Band bottom of a rectangular array of quantum dots with plane group p2gg

A particle in the infinite continuum has H = −∇²/(4π²) + V. The cell is spanned by perpendicular vectors of lengths 1 and 1.25. With centres in fractional coordinates, V = −10 in discs of radius 0.12 centred at (1/4, 0.2), (1/4, 0.7), (3/4, 0.3) and (3/4, 0.8); V = −10 in discs of radius 0.08 centred at (0, 0) and (1/2, 1/2); and V = 0 elsewhere. Bound its least energy E₀.

Bounds are rounded outwards (lower ones down, upper ones up), and each term in a sum's upper bound is rounded up. Percentage widths come from the printed numbers.

The discs fill f = 4×π×0.12²/1.25 ≈ 0.14476 and 2×π×0.08²/1.25 ≈ 0.03217 of the cell. So ⟨V⟩ ≈ −1.7693, its variance is σ² ≈ 14.563, and −10 ≤ E₀ ≤ −1.76. Wave vectors are listed in the reciprocal basis, so exp(2πi G·r) is periodic for integers G = (h, j), and |G|² = h² + 0.64j². The ground state is periodic, and every wave but the constant has kinetic energy t = |G|² ≥ 0.64. Temple's bound fails, since 0.64 − 10 doesn't exceed ⟨V⟩. Capping all those t at 0.64 lowers H to 0.64 + V minus 0.64 times the projector on the constant. So E is a lower bound if 0.64 + V − E is positive, with harmonic mean at least 0.64. At E = −9.48 that mean is 1/(0.14476/0.12 + 0.03217/0.12 + 0.82307/10.12) ≈ 0.643.

The Fourier coefficients are V(G) = Σ V f F S, where F = 2J₁(x)/x at x = 2π|G| × radius, and S is the mean of exp(−2πi G·r) over the centres. Let w sum |V(G)|² over a set of equivalent G, so that by Parseval the w total σ². Among the first shells, it vanishes for (0, 1), (1, 0), (2, 1) and (0, 3). Off the constant, H ≥ t − 10, so by the Schur complement any E below −9.36 with Σ w/(t − 10 − E) ≤ ⟨V⟩ − E is a lower bound. Try E = −9.37, with F and w calculated from unrounded values:

G | count | t | x | F | S | w | w/(t − 0.63) ≤
(1, 1) | 4 | 1.64 | 0.97, 0.64 | 0.888, 0.949 | 0, 1 | 0.373 | 0.370
(0, 2) | 2 | 2.56 | 1.21, 0.80 | 0.829, 0.921 | −0.809, 1 | 0.9093 | 0.472
(1, 2) | 4 | 3.56 | 1.42, 0.95 | 0.767, 0.892 | −0.588, 0 | 1.706 | 0.583
(2, 0) | 2 | 4 | 1.51, 1.01 | 0.741, 0.879 | −1, 1 | 1.250 | 0.371

The remaining 10.325, or 71% of σ², has t ≥ 6.56 and adds at most 1.742. The total, 3.538, is under ⟨V⟩ − E ≥ 7.600, so E₀ ≥ −9.37, which beats −9.48.

Now keep all waves below t = Λ, and write [g] for a function's matrix in them. Schur's bound subtracts ([V²] − [V]²)/(Λ − 10 − E) from [V]. Capping the kinetic energy at Λ replaces [V] by [1/(Λ + V − E)]⁻¹ − Λ + E, since a positive g is at least [1/g]⁻¹. Either way, E is a lower bound if t plus that matrix has no eigenvalue below E.

waves | Λ | Ritz (upper) | Schur | capped | width/(⟨V⟩ − E₀) | time
1 | 0.640 | −1.76 | −10.95 | −9.48 | 219% | 3 ms
9 | 2.56 | −2.92 | −10.64 | −8.03 | 145% | 4 ms
23 | 6.56 | −3.74 | −8.39 | −6.35 | 74% | 5 ms
71 | 18.6 | −5.20 | −5.72 | −5.50 | 8.5% | 13 ms
199 | 51.6 | −5.266 | −5.353 | −5.342 | 2.2% | 53 ms
603 | 153 | −5.292 | −5.306 | −5.305 | 0.37% | 0.5 s

So −5.305 ≤ E₀ ≤ −5.292. The table's percentages take ⟨V⟩ − E₀ as 3.5227. From 71 waves on, the width falls about as Λ^−1.5. The Ritz state has kinetic energy 2.8, and 81% and 0.26% of its weight in the two sets of discs, which fill 14% and 3.2%.

Second-order perturbation theory has Σw/t ≈ 0.227 + 0.355 + 0.479 + 0.313, plus at most 1.574. Its energy, in [−4.72, −3.14], is provably too high.

At other strengths:

V scaled by | ⟨V⟩ | capped, one wave | E₀ from 199 waves
−1 | 1.77 | 0.10 | [0.700, 0.713]
0.25 | −0.44 | −2.01 | [−0.625, −0.620]
1 | −1.77 | −9.48 | [−5.342, −5.266]
4 | −7.08 | −39.48 | [−33.40, −32.93]